A correlation in the Ising ferromagnet on the kagome lattice

The infinite kagome lattice has sites A, B and C in each cell (x,y). The bonds are A–B, A–B(−1,0), A–C, A–C(0,−1), B–C, B–C(1,−1) and their translates, where a bare letter means cell 0. Each site has a spin + or −, and δᵢⱼ is 1 for equal spins and 0 otherwise. The Boltzmann weight has a factor (3/2)^δᵢⱼ for each bond. Up to a shift of the energy's zero, that is H = −ΣJσᵢσⱼ with βJ = 0.203. Bound ⟨δᵢⱼ⟩ on sites B and C(1,−1), averaged over the lattice's symmetries, in any periodic Gibbs state.

Bounds are rounded outwards (lower ones down, upper ones up), and the gaps between them come from the printed numbers.

Averaging over lattice symmetries and reversing all spins keeps a state Gibbs. In a Gibbs state any finite set of free sites has Boltzmann probabilities given its boundary (the Dobrushin–Lanford–Ruelle equations), but the boundary's distribution is unknown. So any quantity's average lies between its least and greatest conditional mean, and terms that average to zero by symmetry may be added to it first. The tables give these conditional means, with one boundary state for each distinct row of means, and in each ⟨X⟩ is the wanted average.

Let site 0 = A be free, with the boundary 1 = B, 2 = B(−1,0), 3 = C, 4 = C(0,−1). Take X = (δ₀₁ + δ₀₂ + δ₀₃ + δ₀₄)/4 and Y = (δ₁₃ + δ₂₄)/2. By symmetry ⟨X⟩ = ⟨Y⟩.
boundary | odds +:− | X | Y | X + (1/2)(X − Y)
++++ | 81:16 | 81/97 | 1 | 73/97
+++− | 9:4 | 31/52 | 1/2 | 0.644
++−− | 1:1 | 1/2 | 0 | 0.750
+−+− | 1:1 | 1/2 | 1 | 0.250
X is least at ++−− and +−+−, so ⟨X⟩ ≥ 1/2. X + (1/2)(X − Y) is greatest at ++++, so ⟨X⟩ ≤ 73/97.

Let sites 0 = B(−1,0) and 1 = A be free, with the boundary 2 = A(−1,0), 3 = C(−1,0), 4 = C(0,−1), 5 = B, 6 = C. Take X = δ₀₁, Y = (δ₀₂ + δ₀₃ + δ₀₄ + δ₁₄ + δ₁₅ + δ₁₆ + δ₂₃ + δ₅₆)/8 and V = (δ₂₃ + δ₅₆)/2. By symmetry ⟨X⟩ = ⟨Y⟩ and ⟨X⟩ = ⟨V⟩.
boundary | odds ++:+−:−+:−− | X | Y | V | X + (1/21)(X − Y) − (1/12)(X − V) | X + (X − Y) − (1/4)(X − V)
+++++ | 729:144:144:64 | 0.7336 | 0.8557 | 1 | 0.750 | 0.678
++++− | 81:36:16:16 | 97/149 | 373/596 | 1/2 | 0.640 | 0.638
+++−− | 81:81:16:36 | 117/214 | 0.727 | 1 | 0.5759 | 0.480
++−++ | 9:4:4:4 | 13/21 | 55/84 | 1 | 0.649 | 19/28
++−+− | 9:9:4:9 | 18/31 | 129/248 | 1/2 | 0.577 | 0.621
+−++− | 9:4:4:4 | 13/21 | 17/42 | 0 | 0.578 | 19/28
X + (1/21)(X − Y) − (1/12)(X − V) is least at +++−−, so ⟨X⟩ ≥ 0.5759. X + (X − Y) − (1/4)(X − V) is greatest at ++−++ and +−++−, so ⟨X⟩ ≤ 19/28.

Let sites 0 = A, 1 = B and 2 = A(1,0) be free, with the boundary 3 = B(−1,0), 4 = C, 5 = C(0,−1), 6 = C(1,−1), 7 = B(1,0), 8 = C(1,0). Take X = (δ₀₁ + δ₁₂)/2, Y = δ₀₂, V = (δ₁₃ + δ₁₇ + δ₄₅ + δ₄₆ + δ₆₈)/5 and W = (δ₀₃ + δ₂₇)/2. By symmetry ⟨Y⟩ = ⟨V⟩ and ⟨X⟩ = ⟨W⟩.
boundary | X | Y | V | W | X + (1/19)(Y − V) − (1/12)(X − W) | X + (2/11)(Y − V) + (2/11)(X − W)
++++++ | 0.7173 | 0.6909 | 0.9107 | 0.8032 | 0.713 | 0.662
+++++− | 29/43 | 77/129 | 452/645 | 0.722 | 0.673 | 0.647
++++−+ | 29/43 | 77/129 | 4/5 | 149/258 | 0.656 | 0.655
++++−− | 0.621 | 0.479 | 3/5 | 0.674 | 0.619 | 0.589
+++−++ | 0.6104 | 97/169 | 363/845 | 9/13 | 0.625 | 0.622
+++−+− | 214/363 | 169/363 | 0.614 | 214/363 | 0.582 | 0.563
+++−−+ | 214/363 | 169/363 | 2/5 | 493/726 | 0.600 | 0.585
+++−−− | 0.5714 | 36/97 | 3/5 | 0.7637 | 0.575 | 0.495
++−++− | 149/233 | 129/233 | 0.490 | 149/233 | 0.643 | 0.651
++−+−+ | 149/233 | 129/233 | 3/5 | 1/2 | 0.625 | 0.656
++−+−− | 31/52 | 1/2 | 2/5 | 31/52 | 0.601 | 0.614
++−−++ | 189/313 | 169/313 | 0.21597 | 189/313 | 0.621 | 0.66274
++−−+− | 31/52 | 1/2 | 2/5 | 1/2 | 0.593 | 0.632
++−−−+ | 31/52 | 1/2 | 1/5 | 31/52 | 0.612 | 0.651
+−++−+ | 189/313 | 169/313 | 2/5 | 1/2 | 0.603 | 0.648
+−+−++ | 279/493 | 259/493 | 0.337 | 279/493 | 0.576 | 0.600
+−+−+− | 31/52 | 1/2 | 34/65 | 313/676 | 0.584 | 0.616
+−−+−+ | 31/52 | 1/2 | 3/5 | 21/52 | 0.57487 | 0.613
+−−−+− | 149/233 | 129/233 | 0.710 | 84/233 | 0.608 | 0.662
X + (1/19)(Y − V) − (1/12)(X − W) is least at +−−+−+, so ⟨X⟩ ≥ 0.5748. X + (2/11)(Y − V) + (2/11)(X − W) is greatest at ++−−++, so ⟨X⟩ ≤ 0.6628.

Let sites 0 = C(0,−1), 1 = B(−1,0) and 2 = A be free, with the boundary 3 = A(0,−1), 4 = B(0,−1), 5 = A(−1,0), 6 = C(−1,0), 7 = B, 8 = C. Take X = (δ₀₁ + δ₀₂ + δ₁₂)/3 and Y = (δ₀₃ + δ₀₄ + δ₁₅ + δ₁₆ + δ₂₇ + δ₂₈)/6. By symmetry ⟨X⟩ = ⟨Y⟩.
boundary | X | Y | X − (1/4)(X − Y) | X + (1/2)(X − Y)
++++++ | 77/109 | 0.763 | 0.721 | 0.678
+++++− | 0.650 | 0.653 | 0.651 | 0.649
++++−− | 188/321 | 0.665 | 0.606 | 0.546
+++−+− | 13/21 | 22/39 | 0.605 | 0.647
+++−−− | 188/321 | 193/321 | 0.590 | 0.578
+−+−+− | 13/21 | 1/2 | 33/56 | 19/28
X − (1/4)(X − Y) is least at +−+−+−, so ⟨X⟩ ≥ 33/56. X + (1/2)(X − Y) is greatest at +−+−+−, so ⟨X⟩ ≤ 19/28.

Using every such identity gives a linear program for the boundary states' probabilities. Each row below adds one set of free sites, which replaces any that it contains. Gaps are relative to |⟨δᵢⱼ⟩ − 1/2|, the distance from random states, which is 0.120 at the last row's midpoint.
region added | unknowns | ⟨δᵢⱼ⟩ ≥ | ⟨δᵢⱼ⟩ ≤ | gap | time
each single site | 5 | 0.500 | 0.752 | 210% | <0.01 s
B(−1,0), A | 10 | 0.576 | 0.679 | 86% | <0.01 s
C(0,−1), B(−1,0), A | 10 | 0.589 | 0.679 | 75% | <0.01 s
A, B, A(1,0) | 30 | 0.589 | 0.663 | 62% | 0.02 s
A, C, B(−1,1), A(0,1) | 64 | 0.606 | 0.638 | 27% | 0.05 s
B(0,−1), C(0,−1), A(1,−1), A, B | 100 | 0.606 | 0.638 | 27% | 0.1 s
B(0,−1), C(0,−1), A(1,−1), C(1,−1), A, B | 72 | 0.606 | 0.638 | 27% | 0.08 s
A, B, C, A(1,0), C(1,0), A(0,1), B(0,1) | 36 | 0.612 | 0.630 | 15% | 0.09 s
A, B, C, A(1,0), C(1,0), A(0,1), B(0,1), A(1,1) | 44 | 0.613 | 0.630 | 14% | 0.1 s
A, B, C, A(1,0), B(1,0), C(1,0), A(0,1), B(0,1), C(0,1) | 96 | 0.6166 | 0.6232 | 5.5% | 1 s

In row 8, the range is [0.581, 0.674] from one region and its own symmetries alone, the same with identities between single sites and [0.612, 0.630] with those between pairs. With the weight (3/2)^(δᵢⱼ) changed to w^(δᵢⱼ), row 8 gives [0.535, 0.536] at w = 8/7, [0.560, 0.563] at w = 5/4, [0.676, 0.787] at w = 2 and [0.724, 0.961] at w = 3.